A sum of squares for a Heisenberg magnet on a graph of seven sites and ten bonds

Site i has spin sᵢ and spin vector Sᵢ (ħ = 1). Enclose the lowest eigenvalue E₀ of
  (a) H = S₁·S₂ + S₁·S₃ + S₁·S₄ + S₂·S₄ + S₂·S₅ + S₃·S₄ + S₃·S₅ + S₄·S₅ + S₅·S₆ + S₅·S₇, with all spins 1/2
  (b) H = 3S₁·S₂ + 3S₁·S₃ + S₁·S₄ + 3S₂·S₄ + 3S₂·S₅ + 3S₃·S₄ + 3S₃·S₅ + 3S₄·S₅ + 3S₅·S₆ + 3S₅·S₇, with all spins 1/2

Bounds are rounded outwards (lower ones down, upper ones up). Percentages come from the rounded numbers as printed.

(a) The aim is to write the energy as a constant plus squares A†A, whose means cannot be negative. Write [i j] for 4Sᵢ·Sⱼ. For spins ½, [i j]² = 3 − 2[i j] and [i j][j k] + [j k][i j] = 2[i k]. H is unchanged by the site permutations (2 3) and (6 7). Average the ground state over the group that these generate, and write ≃ between operators that then have equal means. Let K = 4H ≃ 2[1 2] + [1 4] + 2[2 4] + 2[2 5] + [4 5] + 2[5 6], and take
  A₁ = 4 + [1 5] + [2 5] + [3 5] + [4 5] + [5 6] + [5 7]
    A₁² = 34 + 6[1 5] + 6[2 5] + 6[3 5] + 6[4 5] + 6[5 6] + 6[5 7] + 2[1 2] + 2[1 3] + 2[1 4] + 2[1 6] + 2[1 7] + 2[2 3] + 2[2 4] + 2[2 6] + 2[2 7] + 2[3 4] + 2[3 6] + 2[3 7] + 2[4 6] + 2[4 7] + 2[6 7] ≃ 34 + 6[1 5] + 12[2 5] + 6[4 5] + 12[5 6] + 4[1 2] + 2[1 4] + 4[1 6] + 2[2 3] + 4[2 4] + 8[2 6] + 4[4 6] + 2[6 7]
  A₂ = [1 7] + [2 7] + [3 7] + [4 7]
    A₂² = 12 − 2[1 7] + 2[1 2] + 2[1 3] + 2[1 4] − 2[2 7] + 2[2 3] + 2[2 4] − 2[3 7] + 2[3 4] − 2[4 7] ≃ 12 − 2[1 6] + 4[1 2] + 2[1 4] − 4[2 6] + 2[2 3] + 4[2 4] − 2[4 6]
Let W = A₁² + 2A₂², and compare it with the energy term by term:
operator | coefficient in W | in 6K
[1 2] | 4 + 2·4 = 12 | 12
[1 4] | 2 + 2·2 = 6 | 6
[2 4] | 4 + 2·4 = 12 | 12
[2 5] | 12 | 12
[4 5] | 6 | 6
[5 6] | 12 | 12
[1 5] | 6 | 0
[1 6] | 4 + 2·(−2) = 0 | 0
[2 3] | 2 + 2·2 = 6 | 0
[2 6] | 8 + 2·(−4) = 0 | 0
[4 6] | 4 + 2·(−2) = 0 | 0
[6 7] | 2 | 0
1 | 34 + 2·12 = 58 | 0
So 6K ≃ W − 58 − 6[1 5] − 6[2 3] − 2[6 7]. As ⟨W⟩ ≥ 0 and each bracket is −3 or 1, 4E₀ ≥ (−58 − 6 − 6 − 2)/6 = −12.

For an upper bound, take 4a + 4b − 2c − d, where a = (1,2)(3,4)(5,6), b = (1,3)(2,4)(5,7), c = (1,4)(2,3)(6,7), d = (1,6)(2,5)(3,4) are products of singlets (↑↓ − ↓↑)/√2, with the free spin up. Between two of them, Sᵢ·Sⱼ is −3/4 or 3/4 times the overlap if their bonds link i to j in an odd or even number of steps, and otherwise 0. So
  ⟨a|H|a⟩ = (3/4)(−1 − 1 − 1) = −9/4
  ⟨a|b⟩ = 1/4, ⟨a|H|b⟩ = (3/16)(−1 − 1 + 1 − 1 − 1 − 1 − 1) = −15/16
  ⟨a|c⟩ = 1/4, ⟨a|H|c⟩ = (3/16)(−1 + 1 − 1 + 1 − 1 − 1 + 1) = −3/16
  ⟨a|d⟩ = −1/2, ⟨a|H|d⟩ = (−3/8)(−1 − 1 − 1 − 1) = 3/2
  ⟨b|H|b⟩ = (3/4)(−1 − 1 − 1) = −9/4
  ⟨b|c⟩ = 1/4, ⟨b|H|c⟩ = (3/16)(1 − 1 − 1 − 1 + 1 + 1 − 1) = −3/16
  ⟨b|d⟩ = −1/8, ⟨b|H|d⟩ = (−3/32)(−1 − 1 + 1 − 1 − 1 − 1 − 1 + 1 − 1 − 1) = 9/16
  ⟨c|H|c⟩ = (3/4)(−1) = −3/4
  ⟨c|d⟩ = −1/8, ⟨c|H|d⟩ = (−3/32)(−1 + 1 − 1 + 1 − 1 − 1 + 1 − 1 − 1 + 1) = 3/16
  ⟨d|H|d⟩ = (3/4)(−1 − 1) = −3/2
and ⟨H⟩ = [16·(−9/4) + 32·(−15/16) − 16·(−3/16) − 8·(3/2) + 16·(−9/4) − 16·(−3/16) − 8·(9/16) + 4·(−3/4) + 4·(3/16) − 3/2]/[16 + 32·(1/4) − 16·(1/4) − 8·(−1/2) + 16 − 16·(1/4) − 8·(−1/8) + 4 + 4·(−1/8) + 1] = −465/166 ≤ −2.8012.

Hence −3 ≤ E₀ ≤ −2.8012, a gap of 7.1% of the trial energy's depth below the spectrum's mean (at 0). Numerically (uncertified) E₀ ≈ −2.8546, so the lower bound has 73% of the slack.

(b) Average as before. Let K = 4H ≃ 6[1 2] + [1 4] + 6[2 4] + 6[2 5] + 3[4 5] + 6[5 6], and take
  A₁ = 8 + [1 5] + 2[2 5] + 2[3 5] + 2[4 5] + 2[5 6] + 2[5 7]
    A₁² = 127 + 14[1 5] + 24[2 5] + 24[3 5] + 24[4 5] + 24[5 6] + 24[5 7] + 4[1 2] + 4[1 3] + 4[1 4] + 4[1 6] + 4[1 7] + 8[2 3] + 8[2 4] + 8[2 6] + 8[2 7] + 8[3 4] + 8[3 6] + 8[3 7] + 8[4 6] + 8[4 7] + 8[6 7] ≃ 127 + 14[1 5] + 48[2 5] + 24[4 5] + 48[5 6] + 8[1 2] + 4[1 4] + 8[1 6] + 8[2 3] + 16[2 4] + 32[2 6] + 16[4 6] + 8[6 7]
  A₂ = 4 + [1 2] + [1 3]
    A₂² = 22 + 6[1 2] + 6[1 3] + 2[2 3] ≃ 22 + 12[1 2] + 2[2 3]
  A₃ = 2[1 7] + 3[2 7] + 3[3 7] + 3[4 7]
    A₃² = 93 − 8[1 7] + 12[1 2] + 12[1 3] + 12[1 4] − 18[2 7] + 18[2 3] + 18[2 4] − 18[3 7] + 18[3 4] − 18[4 7] ≃ 93 − 8[1 6] + 24[1 2] + 12[1 4] − 36[2 6] + 18[2 3] + 36[2 4] − 18[4 6]
Let W = 9A₁² + 14A₂² + 8A₃²:
operator | in W | in 72K
[1 2] | 9·8 + 14·12 + 8·24 = 432 | 432
[1 4] | 9·4 + 8·12 = 132 | 72
[2 4] | 9·16 + 8·36 = 432 | 432
[2 5] | 9·48 = 432 | 432
[4 5] | 9·24 = 216 | 216
[5 6] | 9·48 = 432 | 432
[1 5] | 9·14 = 126 | 0
[1 6] | 9·8 + 8·(−8) = 8 | 0
[2 3] | 9·8 + 14·2 + 8·18 = 244 | 0
[2 6] | 9·32 + 8·(−36) = 0 | 0
[4 6] | 9·16 + 8·(−18) = 0 | 0
[6 7] | 9·8 = 72 | 0
1 | 9·127 + 14·22 + 8·93 = 2195 | 0
So 72K ≃ W − 2195 − 60[1 4] − 126[1 5] − 8[1 6] − 244[2 3] − 72[6 7]. Thus 4E₀ ≥ (−2195 − 60 − 126 − 8 − 244 − 72)/72 = −2705/72 ≥ −37.5695.

For an upper bound, take the state with
  S₂ + S₃ (spin 1) and S₁ + S₄ (spin 1) coupled to spin 0, with scalar product −2
  S₆ + S₇ (spin 1) and S₅ coupled to spin 1/2 up, with scalar product −1 and ⟨S₅ᶻ⟩ = −1/6, ⟨S₆ᶻ⟩ = ⟨S₇ᶻ⟩ = 1/3
In a group of sites at its largest spin p, Sᵢ acts as sᵢ/p times the group's spin, and an inner bond gives sᵢsⱼ. The moments follow from a rule: if spins p and q are coupled to total spin S with Sᶻ = S, the first has the mean z component [S(S+1) + p(p+1) − q(q+1)]/(2S + 2). A bond between separate factors of the state gives ⟨Sᵢᶻ⟩⟨Sⱼᶻ⟩. This gives ⟨H⟩ = 3·(−1/2) + 3·(−1/2) + 1/4 + 3·(−1/2) + 3·(−1/2) + 3·(−1/2) + 3·(−1/2) = −35/4 = −8.75.

Hence −9.3924 ≤ E₀ ≤ −8.75, a gap of 7.3% of the trial energy's depth below the spectrum's mean (at 0). Numerically E₀ ≈ −9.0388, so the lower bound has 55% of the slack.